The first gap of a non-separable three-dimensional optical lattice, without searching the zone

An atom in the infinite continuum has H = −(∂x² + 2∂y² + 0.75∂z²) + V, of period 2π in each coordinate, with

V = −0.6 C₁ − 0.6 C₂ − C₃ + 0.2 C₄ − 0.4 C₅ − 0.4 C₆
C₁ = cos x
C₂ = cos y
C₃ = cos z
C₄ = cos x cos z
C₅ = cos 2x cos y cos z
C₆ = cos x cos y cos 2z

All quantities are dimensionless, and Eₙ(k) is the nth Bloch level. Bound Δ = min E₂(k) − max E₁(k).

Bounds are rounded outwards (lower ones down, upper ones up). Percentages and bounds on Δ come from the printed numbers.

First compare with separable potentials. For factors in [−1, 1], a product falls short of 1 by at most the sum of their shortfalls, and is at most the mean of their squares. Both bounds are exact at the origin:

−1 + cos x + cos z ≤ C₄ ≤ 1/2 + (1/4) cos 2x + (1/4) cos 2z
−2 + cos 2x + cos y + cos z ≤ C₅ ≤ 1/2 + (1/6) cos 4x + (1/6) cos 2y + (1/6) cos 2z
−2 + cos x + cos y + cos 2z ≤ C₆ ≤ 1/2 + (1/6) cos 2x + (1/6) cos 2y + (1/6) cos 4z
V ≥ V₋ = −0.6 − 0.4 cos x − (1/15) cos 2x − (1/15) cos 4x − 0.6 cos y − (2/15) cos 2y − 0.8 cos z − (1/15) cos 2z − (1/15) cos 4z
V ≤ V₊ = 1.7 − cos x − 0.35 cos 2x − 1.4 cos y − 1.4 cos z − 0.35 cos 2z

Their bands are sums of one-dimensional bands, whose edges are periodic or antiperiodic levels. Leaving out the constants:

axis | V₋: band 1 starts above | V₋: band 2 starts above | V₊: band 1 ends below
x | −0.080 | 0.434 | −0.433
y | −0.092 | 0.784 | −0.302
z | −0.330 | 0.471 | −0.848

So E₁ ≤ 1.7 − 0.433 − 0.302 − 0.848 = 0.117 and, exciting along x, E₂ ≥ −0.6 + 0.434 − 0.092 − 0.33 = −0.588. These bounds overlap, so they don't decide whether there is a gap.

Next put walls at x, y, z = ±π. Every Bloch state is allowed by free (Neumann) walls, and every state within hard (Dirichlet) walls obeys any Bloch condition. So at all k, E₂ is at least the second free level N₂, and E₁ at most the first hard level D₁. The box's states separate by parity. Term by term V ≥ −(0.6×1 + 0.6×1 + 1×1 + 0.2×1 + 0.4×1 + 0.4×1) = −3.2, and subdividing the cell proves V ≥ v = −2.81.

The factor cosⁿ(x/2) vanishes on the walls, and has ⟨−∂x²⟩ = n²/(8n − 4) and ⟨cos hx⟩ = n!²/[(n − h)!(n + h)!]. The product with n = 2, 1 and 3 has kinetic energy 1/3 + 1/2 + 27/80, and ⟨C₁⟩ = 2/3, ⟨C₂⟩ = 1/2, ⟨C₃⟩ = 3/4, ⟨C₄⟩ = 1/2, ⟨C₅⟩ = 1/16 and ⟨C₆⟩ = 1/10. So D₁ ≤ −0.244.

N₂ is the least of the second all-even free level and the other parities' lowest ones.

In large bases of sines and cosines, Ritz's method and a Schur complement, with V ≥ −2.81 on the omitted functions, give:

walls | first function | its energy | lowest level | second level
free | 1 | 0 | [−0.659, −0.658] | [0.512, 0.513]
free | sin(z/2) | 0.6875 | [0.229, 0.230] | –
free | sin(y/2) | 0.8 | [0.238, 0.239] | –
free | sin(x/2) | 0.55 | [−0.06710, −0.06709] | –
free | sin(y/2) sin(z/2) | 1.4875 | [1.050, 1.051] | –
free | sin(x/2) sin(z/2) | 1.2875 | [0.863, 0.864] | –
free | sin(x/2) sin(y/2) | 1.35 | [0.747, 0.748] | –
free | sin(x/2) sin(y/2) sin(z/2) | 2.0875 | [1.760, 1.761] | –
hard | cos(x/2) cos(y/2) cos(z/2) | −0.1125 | [−0.32014, −0.32013] | –

So N₂ ≥ −0.06710, from the sin(x/2) level, D₁ ≤ −0.32013, and Δ ≥ 0.25303. Conversely, E₂ ≤ −0.06709 at k = (1/2, 0, 0) and E₁ ≥ −0.32014 at (1/2, 1/2, 1/2), so Δ ≤ 0.25305. Reflected in the walls, a box's states are Bloch states, and here the walls lose nothing within the precision. Smaller bases, with at least one function for each level, fall short of that upper bound on Δ as follows.

kinetic energy up to | free functions | N₂ ≥ | D₁ ≤ | Δ ≥ | relative shortfall | time
1 | 11 | −1.80 | −0.11 | −1.69 | 768% | 0.2 s
2.5 | 28 | −0.40 | −0.23 | −0.17 | 167% | 0.2 s
5 | 65 | −0.069 | −0.300 | 0.231 | 8.7% | 83 ms
10 | 159 | −0.0673 | −0.3184 | 0.2511 | 0.77% | 0.3 s
20 | 398 | −0.06710 | −0.32012 | 0.25302 | 0.012% | 0.3 s

Moving one pair of walls to 0 and 2π gives N₂ ≥ −0.576 and D₁ ≤ 0.232 for x; N₂ ≥ −0.409 and D₁ ≤ 0.362 for y; N₂ ≥ −0.645 and D₁ ≤ 0.593 for z. Each of these fails to separate the bands.